Gap of an Ising-like XXZ ferromagnet on the honeycomb bilayer

Spins ½ sit on the honeycomb bilayer (each site has 3 in-plane bonds and 1 interlayer bond). H sums a term h over the bonds: P + 2Q on in-plane bonds and P + Q on interlayer bonds, where P projects on |↑↑⟩ − |↓↓⟩ and Q on the singlet. Bound the least nonzero level Δ in the limit of large tori.

All bounds are rounded outwards (lower ones down, upper ones up). The percentage width comes from the printed bounds.

In Pauli matrices, h = 3/4 − (3/4)XX′ − (1/4)YY′ − (1/4)ZZ′ on in-plane bonds and h = 1/2 − (1/2)XX′ on interlayer bonds. The two uniform products of |↑⟩ ± |↓⟩ have zero energy, and overlap by 0 per site.

Upper bounds. Call one ground state's spin 0 and the orthogonal spin 1. Then h on in-plane bonds gives 01 the energy 3/2, with amplitude −1/2 for 01 ↔ 10; h on interlayer bonds gives 01 the energy 1, with amplitude 0 for 01 ↔ 10. Waves of a few flips become orthogonal to both ground states on large tori. One flip spread evenly over all sites costs 3 × 1 + 1 × 1 = 4.

Lower bounds come from H² ≥ γH. In H², products of disjoint bonds are ≥ 0, and adjacent ones obey {h,h′} ≥ −c(h + h′), with c set by the worse parity sector of three spins:
in-plane then in-plane, on ↑↑↑, ↓↓↑, ↓↑↓, ↑↓↓: h + h′ = [[2,−1,0,−1], [−1,3,−2,0], [0,−2,4,−2], [−1,0,−2,3]]/2, {h,h′} = [[2,−3,4,−3], [−3,4,−6,5], [4,−6,8,−6], [−3,5,−6,4]]/4, c = 1/6
in-plane then interlayer, on ↑↑↑, ↓↓↑, ↓↑↓, ↑↓↓: h + h′ = [[2,−1,0,−1], [−1,2,−1,0], [0,−1,3,−2], [−1,0,−2,3]]/2, {h,h′} = [[2,−2,3,−3], [−2,2,−3,3], [3,−3,4,−4], [−3,3,−4,4]]/4, c = (−8 + √78)/14 ≤ 0.06
Also h ≤ h² ≤ 2h on in-plane bonds and h² = h on interlayer bonds. So the weakest bonds, the in-plane ones, are left with γ = 1 − 4 × 1/6 − 2 × 0.06, and Δ ≥ 16/75.

Knabe's argument squares the star of bonds at each site, which counts each adjacent pair once and each h² twice. The star of 4 has gap 1. Then the weakest bonds, the in-plane ones, are left with γ = 1 + 1 − 2 = 0, which proves nothing.
The squares of bonds have gap 2. Square each instead, correct the count of h², and pay c for the adjacent pairs left over. Then the weakest bonds, the in-plane ones, are left with γ = 1 × 2 − 4 × 1/6, and Δ ≥ 4/3.

A semidefinite program instead splits H² − γH, sharing out its nearby products and each P and Q among clusters so that every cluster's operator is ≥ 0:
clusters added | shapes so far | unknown weights | Δ ≥ | seconds
three connected sites | 2 | 6 | 0.967 | 0.02
a site with its neighbours and all their mutual bonds | 3 | 12 | 0.999 | 0.03
loops of 4 and 6 sites | 5 | 24 | 3.99999 | 0.07

So 3.99999 ≤ Δ ≤ 4, a width of under 0.001% of the upper bound.